Density-matrix conditions for a seven-site cluster with 11 bonds in the Hubbard model

The seven sites have one orbital each, and the 11 bonds are 1–2–…–7, 1–6, 2–4, 2–7, 3–6 and 4–7. The Hamiltonian is H = −t Σ hᵢⱼ + U Σ nᵢ↑nᵢ↓, where hᵢⱼ = Σσ (c†ᵢσ cⱼσ + h.c.) hops along a bond. Here t = 1 and U = 8, so energies are in units of t.

We bound E₀, the lowest energy of this finite lattice model with nine electrons and any spin, by minimizing ⟨H⟩ under conditions that every two-electron density matrix obeys. The dual solutions are verified in interval arithmetic.

Bounds are rounded outwards (lower ones down, upper ones up). Gaps, gains and their percentages come from the printed numbers.

The one-electron levels are −3.303, −0.732, −0.618, 0, 0.303, 1.618 and 2.732, so nine free electrons leave an open shell, with one in the orbital at 0.303. The best determinant found gives E₀ ≤ 11.076 and a Lanczos vector of spin 1/2 over 735 determinants gives E₀ ≤ 10.218, a correlation energy of 0.858.

Averaged over spin rotations and the four permutations of the sites that preserve H, the one- and two-electron density matrices have 245 distinct entries, which fix ⟨H⟩ and are tied by ⟨Σnᵢ⟩ = 9 and ⟨c†c(Σnᵢ − 9)⟩ = 0. Condition D asks for ⟨A†A⟩ ≥ 0 for every combination A of products cc, which gives blocks of 28 singlet and 21 triplet pairs. Alone, it lets all 36 electron pairs take the ground state of two electrons with the one-body terms divided by 8. That energy is at least −0.6962 for a singlet and −0.5044 for a triplet, so E₀ ≥ 36×(−0.6962) = −25.0632. This puts 7.76 electrons in one orbital.

Q does the same for c†c†, and G for c†c less a constant, with 49 charge and 49 spin operators. T1 and T2 ask for ⟨A†A + AA†⟩ ≥ 0 with A made of ccc or of c†cc, in which three-electron terms cancel; T2 has 343 spin-½ and 147 spin-3/2 operators. Symmetry splits the blocks further.

conditions | largest block | seconds | E₀ ≥ | gap/correlation energy
DQ | 14 | 0.08 | 8.576 | 191%
DG | 21 | 0.1 | 6.998 | 375%
DQG | 21 | 0.2 | 9.591 | 73%
DQG + T1 | 40 | 0.3 | 9.767 | 53%
DQG + T2 terms within a bond | 31 | 0.2 | 9.594 | 73%
DQG + T2 terms on any two sites | 55 | 0.4 | 9.661 | 65%
DQG + T1 + T2 | 124 | 1.9 | 9.955 | 31%
DQG at Sᶻ = ½, without the spin average | 41 | 1.0 | 9.745 | 55%

The optima found violate the missing conditions by these lowest eigenvalues, for A with a unit vector of coefficients over distinct products of spin orbitals.

optimum | Q (singlet, triplet) | G (charge, spin) | T1 (spin ½, 3/2) | T2 (spin ½, 3/2)
D | −3.1, −3.1 | −6.1, −27 | −3.3, −3.3 | −27, −27
DQ | imposed | −0.19, −0.37 | −0.13, −0.077 | −0.38, −0.40
DG | −0.26, −0.078 | imposed | −0.22, −0.019 | −0.29, −0.14
DQG | imposed | imposed | −0.057, −0.043 | −0.092, −0.062
DQG + T1 | imposed | imposed | imposed | −0.035, −0.055

A most violated T2 operator at the DQG optimum has 0.3%, 71.9% and 27.8% of its weight on one, two and three sites. Of the 0.364 that T1 and T2 gain together, T1 alone brings 48% and T2 within bonds 1%. Taking one block out of DQG lowers its unrounded bound by 2.416 for Q's singlets, 0.370 for G's spin block, 0.097 for G's charge block, 0.043 for Q's triplets and 0.040 for D's singlets, and by under 0.001 for D's triplets. Some of the uncertified optimal moments compare with the symmetry-averaged trial state's as follows.

moment | DQ | DQG | all five | trial state
⟨n₁⟩ | 1.279 | 1.256 | 1.268 | 1.312
⟨n₂⟩ | 1.237 | 1.276 | 1.270 | 1.287
⟨n₃⟩ | 1.316 | 1.285 | 1.267 | 1.192
⟨n₆⟩ | 1.334 | 1.367 | 1.391 | 1.419
⟨n₁↑n₁↓⟩ | 0.283 | 0.263 | 0.279 | 0.325
⟨n₂↑n₂↓⟩ | 0.249 | 0.295 | 0.292 | 0.312
⟨n₃↑n₃↓⟩ | 0.317 | 0.290 | 0.275 | 0.204
⟨n₆↑n₆↓⟩ | 0.338 | 0.380 | 0.408 | 0.439
⟨h₁₂⟩ | 1.038 | 0.835 | 0.811 | 0.925
⟨h₁₆⟩ | 0.688 | 0.680 | 0.677 | 0.696
⟨h₂₃⟩ | 0.505 | 0.516 | 0.488 | 0.398
⟨h₂₄⟩ | 0.740 | 0.597 | 0.642 | 0.706
⟨h₃₆⟩ | 0.756 | 0.659 | 0.638 | 0.611
⟨S₁·S₂⟩ | −0.395 | −0.223 | −0.230 | −0.286
⟨S₁·S₆⟩ | −0.121 | −0.072 | −0.057 | −0.030
⟨S₂·S₃⟩ | −0.059 | −0.044 | −0.028 | 0.038
⟨S₂·S₄⟩ | −0.183 | −0.041 | −0.053 | −0.062
natural occupation 4 | 1.588 | 1.482 | 1.387 | 1.685
natural occupation 5 | 1.465 | 1.320 | 1.374 | 1.000
natural occupation 6 | 0.153 | 0.412 | 0.425 | 0.350

As the electron number N varies, the first three rungs give these lower bounds.

N | best determinant | trial spin | E₀ ≤ | DQ | DG | DQG | last gap/correlation energy
5 | −4.940 | 1/2 | −5.733 | −7.158 | −6.454 | −6.428 | 88%
6 | −3.833 | 1 | −4.743 | −6.651 | −5.760 | −5.698 | 105%
7 | −2.347 | 1/2 | −2.807 | −4.598 | −3.444 | −3.346 | 117%
8 | 4.202 | 1 | 3.394 | 1.154 | 1.109 | 2.368 | 127%
9 | 11.076 | 1/2 | 10.218 | 8.576 | 6.998 | 9.591 | 73%
10 | 18.871 | 0 | 17.670 | 16.692 | 14.186 | 17.418 | 21%
11 | 26.678 | 1/2 | 25.886 | 25.533 | 22.674 | 25.823 | 8.0%